Ising model on the Shastry–Sutherland lattice, with J₁, J₂, J₄ and J₆

The infinite Shastry–Sutherland lattice has sites (1,−2), (−2,−1), (2,1), (−1,2), repeated with periods (6,0) and (0,6), with metric R² = x² + y². Each site has a spin σ = ±1, and H = Σ J σᵢσⱼ, counting each pair once, with couplings labelled by symmetry class.

class | R² | example | pairs per site
1 | 8 | (4,−1) to (2,1) | 1/2
2 | 10 | (2,1) to (−1,2) | 2
4 | 32 | (1,−2) to (5,2) | 1/2
6 | 36 | (−4,1) to (2,1) | 2

Bound the ground-state energy per site, E₀, for (J₁, J₂, J₄, J₆) = (−4, 1, 2, 1), (−6, 2, 2, 1), (5, 4, −2, 1), (−5, −1, 2, 1), (−12, −10, 12, 9), (5, 3, −2, 1), (6, 1, −3, −1) and (4, 1, −1, 1).

With spatial averages C = ⟨σᵢσⱼ⟩, the energy per site is E = (1/2)J₁C₁ + 2J₂C₂ + (1/2)J₄C₄ + 2J₆C₆. An inequality that holds in every state of a small cluster can be averaged over all the cluster's symmetry images. That makes it a linear constraint on these moments in any configuration, periodic or not. Below, a, b, c, … are the values on a cluster's sites, in order, and brackets give the classes of their pairs. Each step adds a constraint that the last optimum violates, and minimizes E again. The steps were picked from a wider search, with the final certificate known.

For (−4, 1, 2, 1), E = −2C₁ + 2C₂ + C₄ + 2C₆. Term by term, E ≥ −7 at the moments (C₁, C₂, C₄, C₆) = (1, −1, −1, −1).
On the triangle a (1,−2), b (2,1), c (1,4) [ab, bc in class 2; ac in 6], ⟨(a+b+c)²⟩ = 3 + 4C₂ + 2C₆ ≥ 1, as the sum is odd, so L₁ = 1 + 2C₂ + C₆ ≥ 0. It was −2 at the last optimum; now linear programming gives E ≥ −5 at (1, 0, −1, −1).
On the 4-site cluster a (−2,−1), b (−4,1), c (2,1), d (2,−5) [ab in 1; da in 4; bc, cd in 6], one of a = b, b ≠ c, c ≠ d, d ≠ a must fail. Their failure rates obey (1 − C₁)/2 + 2(1 + C₆)/2 + (1 + C₄)/2 ≥ 1, or L₂ = 2 − C₁ + C₄ + 2C₆ ≥ 0. It was −2; now E ≥ −4 at (1, −1/2, −1, 0).
On (1,−2), (2,1), (5,2) [ab, bc in 2; ac in 4], (a+b+c)² ≥ 1 gives L₃ = 1 + 2C₂ + C₄ ≥ 0. It was −1; now E ≥ −11/3 at (1, −1/3, −1/3, −1/3).
On a (1,−2), b (−2,−1), c (2,1), d (−1,2), e (5,2), f (1,4), g (−2,5), add these lines, whose means follow the arrows:
  −4df → −4C₁
  2(ab + ac + bd + cf + fg) → 10C₂
  2cg + ae → 3C₄
  2(af + bg + de) → 6C₆
  2bc − 2ef → 0, in a further class 3, with R² = 20
  ag − eg → 0, in a further class 7, with R² = 58
Over 2⁷ states the least sum is −9, so L₄ = 9 − 4C₁ + 10C₂ + 3C₄ + 6C₆ ≥ 0. It was −4/3; now E ≥ −17/5 at (1, −1/5, −3/5, −1/5).
The certificate is E + 17/5 = (2/5)L₂ + (1/5)L₄ + (4/5)(1 − C₁), in which no term is negative. From above, a search of periodic cells suggests σ = −1 only where 4x + 3y ≡ 1, 2, 8, 11, 13, 16, 22, 23, 25, 29 mod 30 (20-site cell). Per cell 0 of 10, 24 of 40, 8 of 10 and 24 of 40 pairs are antiparallel, which matches the optimum, so E₀ = −17/5.
Relative to the ordering energy (a uniformly random configuration’s energy minus this one’s), 17/5, the gap went 106%, 47%, 18%, 7.8%, 0, and dropping one constraint reopens it to 24% (L₂) or 7.8% (L₄). For general couplings the multipliers are (3J₄ + 4J₆ − 6J₂)/10 on L₂, (J₄ − 2J₆)/2 on L₃, (2J₂ − J₄ + 2J₆)/10 on L₄ and (J₄ − 5J₁ − 2J₂ − 12J₆)/10 on (1 − C₁). Varying J₂ alone, the proof holds for 0 ≤ J₂ ≤ 5/3. Below 0 the structure is beaten by σ = −1 only where 4x + 3y ≡ 1, 2, 10, 11, 13, 16, 26, 29 mod 30 (20-site cell), with moments (1, 1/5, −3/5, −1/5). Above 5/3 it is beaten by σ = −1 only where x − y ≡ 1, 5, 7, 11, 15, 21 mod 24 (16-site cell), with moments (1, −1/2, 0, 0).

For (−6, 2, 2, 1), E = −3C₁ + 4C₂ + C₄ + 2C₆. With L₁ to L₄, E ≥ −5 at (1, −1/2, 0, 0).
The certificate is E + 5 = (1/2)L₁ + (1/4)L₃ + (1/4)L₄ + 2(1 − C₁). Take σ = −1 only where x − y ≡ 1, 5, 7, 11, 15, 21 mod 24 (16-site cell). Per cell 0 of 8, 24 of 32, 4 of 8 and 16 of 32 pairs are antiparallel, which matches the optimum, so E₀ = −5.
Relative to the ordering energy, 5, dropping one constraint reopens the gap to 6.7% (L₁), 6.7% (L₃) or 6.7% (L₄). The simpler choice of σ = −1 only where x ≡ 1 mod 2 (4-site cell) has moments (1, −1, 1, 1), so the certificate's nonzero term is L₄ = 4, and it lies (1/4)·4 = 1 above the lower bound.

For (5, 4, −2, 1), E = (5/2)C₁ + 8C₂ − C₄ + 2C₆. With L₁ to L₄, E ≥ −19/2 at (−1, −1, 1, 1).
On (2,1), (−1,2), (1,4) [bc in 1; ab, ac in 2], (a+b+c)² ≥ 1 gives L₅ = 1 + C₁ + 2C₂ ≥ 0. It was −2; now E ≥ −11/2 at (−1, 0, 1, −1).
On a (−2,−1), b (2,−5), c (2,1), d (−4,1) [da in 1; ab in 4; bc, cd in 6], one of a = b, b ≠ c, c ≠ d, d ≠ a must fail. Their failure rates obey (1 − C₄)/2 + 2(1 + C₆)/2 + (1 + C₁)/2 ≥ 1, or L₆ = 2 + C₁ − C₄ + 2C₆ ≥ 0. It was −2; now E ≥ −31/6 at (−1/3, −1/3, 1, −1/3).
On a (1,−2), b (−2,−1), c (4,−1), d (2,1), e (−1,2), f (5,2), g (1,4), add:
  2cd + eg → 3C₁
  2(ab + be + cf + de + df) → 10C₂
  −4af → −4C₄
  2(ag + bc + ef) → 6C₆
  2bd − 2fg → 0, in class 3
  ce − cg → 0, in a further class 5, with R² = 34
Over 2⁷ states the least sum is −9, so L₇ = 9 + 3C₁ + 10C₂ − 4C₄ + 6C₆ ≥ 0. It was −4/3; now E ≥ −5 at (0, −1/2, 1, 0).
The certificate is E + 5 = (5/4)L₁ + (17/8)L₅ + (1/8)L₇ + (1/2)(1 − C₄). Take σ = −1 only where x − y ≡ 1, 3 mod 8 (16-site cell). Per cell 4 of 8, 24 of 32, 0 of 8 and 16 of 32 pairs are antiparallel, which matches the optimum, so E₀ = −5.
Relative to the ordering energy, 5, the gap went 90%, 10%, 3.3%, 0, and dropping one constraint reopens it to 17% (L₁), 68% (L₅) or 3.3% (L₇). As C₆ = −(1/2)L₁ − (3/4)L₅ + (1/4)L₇ − (1 − C₄), any configuration within ε of E₀ has −2ε ≤ C₆ ≤ 2ε.

For (−5, −1, 2, 1), E = −(5/2)C₁ − 2C₂ + C₄ + 2C₆. With L₁ to L₇, E ≥ −11/2 at (1, 1, −1, 0).
On the sites of L₁, (a−b+c)² ≥ 1 gives L₈ = 1 − 2C₂ + C₆ ≥ 0. It was −1; now E ≥ −9/2 at (1, 1/2, −1, 0).
On the sites of L₃, (a−b+c)² ≥ 1 gives L₉ = 1 − 2C₂ + C₄ ≥ 0. It was −1; now E ≥ −25/6 at (1, 1/3, −1/3, −1/3).
On the sites of L₄, add:
  −4df → −4C₁
  −2(ab + ac + bd + cf + fg) → −10C₂
  2cg + ae → 3C₄
  2(af + bg + de) → 6C₆
  2bc − 2ef → 0, in class 3
  eg − ag → 0, in class 7
Over 2⁷ states the least sum is −9, so L₁₀ = 9 − 4C₁ − 10C₂ + 3C₄ + 6C₆ ≥ 0. It was −4/3; now E ≥ −39/10 at (1, 1/5, −3/5, −1/5).
The certificate is E + 39/10 = (2/5)L₂ + (1/5)L₁₀ + (13/10)(1 − C₁). Take σ = −1 only where 4x + 3y ≡ 1, 2, 10, 11, 13, 16, 26, 29 mod 30 (20-site cell). Per cell 0 of 10, 16 of 40, 8 of 10 and 24 of 40 pairs are antiparallel, which matches the optimum, so E₀ = −39/10.
Relative to the ordering energy, 39/10, the gap went 41%, 15%, 6.8%, 0, and dropping one constraint reopens it to 6.8% (L₂) or 6.8% (L₁₀). For general couplings the multipliers are (6J₂ + 3J₄ + 4J₆)/10 on L₂, (J₄ − 2J₆)/2 on L₉, (2J₆ − 2J₂ − J₄)/10 on L₁₀ and (2J₂ + J₄ − 5J₁ − 12J₆)/10 on (1 − C₁). Varying J₂ alone, the proof holds for −5/3 ≤ J₂ ≤ 0. Below −5/3 the structure is beaten by σ = −1 only where x − y ≡ 1, 3, 5, 7, 9, 11 mod 24 (16-site cell), with moments (1, 1/2, 0, 0). Above 0 it is beaten by σ = −1 only where 4x + 3y ≡ 1, 2, 8, 11, 13, 16, 22, 23, 25, 29 mod 30 (20-site cell), with moments (1, −1/5, −3/5, −1/5).

For (−12, −10, 12, 9), E = −6C₁ − 20C₂ + 6C₄ + 18C₆. With L₁ to L₁₀, E ≥ −20 at (1/2, 1/4, −1/2, −1/2).
The certificate is E + 20 = 4L₂ + 7L₈ + (1/2)L₉ + (1/2)L₁₀. Take σ = −1 only where 2x + y ≡ 0, 1, 5, 6, 7, 23 mod 24 (16-site cell). Per cell 2 of 8, 12 of 32, 6 of 8 and 24 of 32 pairs are antiparallel, which matches the optimum, so E₀ = −20.
Relative to the ordering energy, 20, dropping one constraint reopens the gap to 20% (L₂), 23% (L₈), 1.4% (L₉) or 3.3% (L₁₀). For general couplings the multipliers are (J₁ + 2J₂ + J₄ + 4J₆)/4 on L₂, (5J₁ − 2J₂ − J₄ + 12J₆)/8 on L₈, (5J₁ − 2J₂ + 7J₄ − 4J₆)/16 on L₉ and (−3J₁ − 2J₂ − J₄ − 4J₆)/16 on L₁₀. Varying J₂ alone, the proof holds for −18 ≤ J₂ ≤ −6. Below −18 the structure is beaten by σ = −1 only where x − y ≡ 1, 3, 5, 7, 9, 11 mod 24 (16-site cell), with moments (1, 1/2, 0, 0). Above −6 it is beaten by σ = −1 only where x + y ≡ 1 mod 4 (8-site cell), with moments (1, 0, 1, −1).

For (5, 3, −2, 1), E = (5/2)C₁ + 6C₂ − C₄ + 2C₆. With L₁ to L₁₀, E ≥ −17/4 at (−1/2, −1/4, 1/2, −1/2).
The certificate is E + 17/4 = (3/8)L₁ + (27/16)L₅ + (1/4)L₆ + (3/16)L₇. Take σ = −1 only where 2x + 3y ≡ 1, 2, 7, 11, 16, 17, 20, 22 mod 24 (16-site cell). Per cell 6 of 8, 20 of 32, 2 of 8 and 24 of 32 pairs are antiparallel, which matches the optimum, so E₀ = −17/4.
Relative to the ordering energy, 17/4, dropping one constraint reopens the gap to 5.9% (L₁), 56% (L₅), 5.9% (L₆) or 5.9% (L₇). As C₆ = −1/2 + (3/4)L₁ − (1/8)L₅ + (1/2)L₆ − (1/8)L₇, any configuration within ε of E₀ has −1/2 − (2/3)ε ≤ C₆ ≤ −1/2 + 2ε.

For (6, 1, −3, −1), E = 3C₁ + 2C₂ − (3/2)C₄ − 2C₆. With L₁ to L₁₀, E ≥ −13/2 at (−1, 0, 1, 1).
On the sites of L₆, one of a = b, b = c, c = d, d ≠ a must fail. Their failure rates obey (1 − C₄)/2 + 2(1 − C₆)/2 + (1 + C₁)/2 ≥ 1, or L₁₁ = 2 + C₁ − C₄ − 2C₆ ≥ 0. It was −2; now E ≥ −9/2 at (−1, 0, 1, 0).
The certificate is E + 9/2 = L₅ + L₁₁ + (1 + C₁) + (1/2)(1 − C₄). Take σ = −1 only where y ≡ 0, 3 mod 4 (8-site cell). Per cell 4 of 4, 8 of 16, 0 of 4 and 8 of 16 pairs are antiparallel, which matches the optimum, so E₀ = −9/2.
Relative to the ordering energy, 9/2, the gap went 44%, 0, and dropping one constraint reopens it to 22% (L₅) or 44% (L₁₁). The simpler choice of σ = −1 only where x ≡ 1 mod 3 (4-site cell) has moments (−1, 0, −1, 1), so the certificate's nonzero term is 1 − C₄ = 2, and it lies (1/2)·2 = 1 above the lower bound.

For (4, 1, −1, 1), E = 2C₁ + 2C₂ − (1/2)C₄ + 2C₆. With L₁ to L₁₁, E ≥ −7/2 at (−1, 0, −1, −1).
The certificate is E + 7/2 = L₁ + (1/2)L₆ + (3/2)(1 + C₁). Take σ = −1 only where 3x − y ≡ 1, 11 mod 12 (8-site cell). Per cell 4 of 4, 8 of 16, 4 of 4 and 16 of 16 pairs are antiparallel, which matches the optimum, so E₀ = −7/2.
Relative to the ordering energy, 7/2, dropping one constraint reopens the gap to 14% (L₆). Dropping just L₁ costs nothing. The simpler choice of σ = −1 only where x ≡ 1 mod 3 (4-site cell) has moments (−1, 0, −1, 1), so the certificate's nonzero terms are L₁ = 2 and L₆ = 4, and it lies 2 + (1/2)·4 = 4 above the lower bound.

The searches whose results were kept took 0.6 s.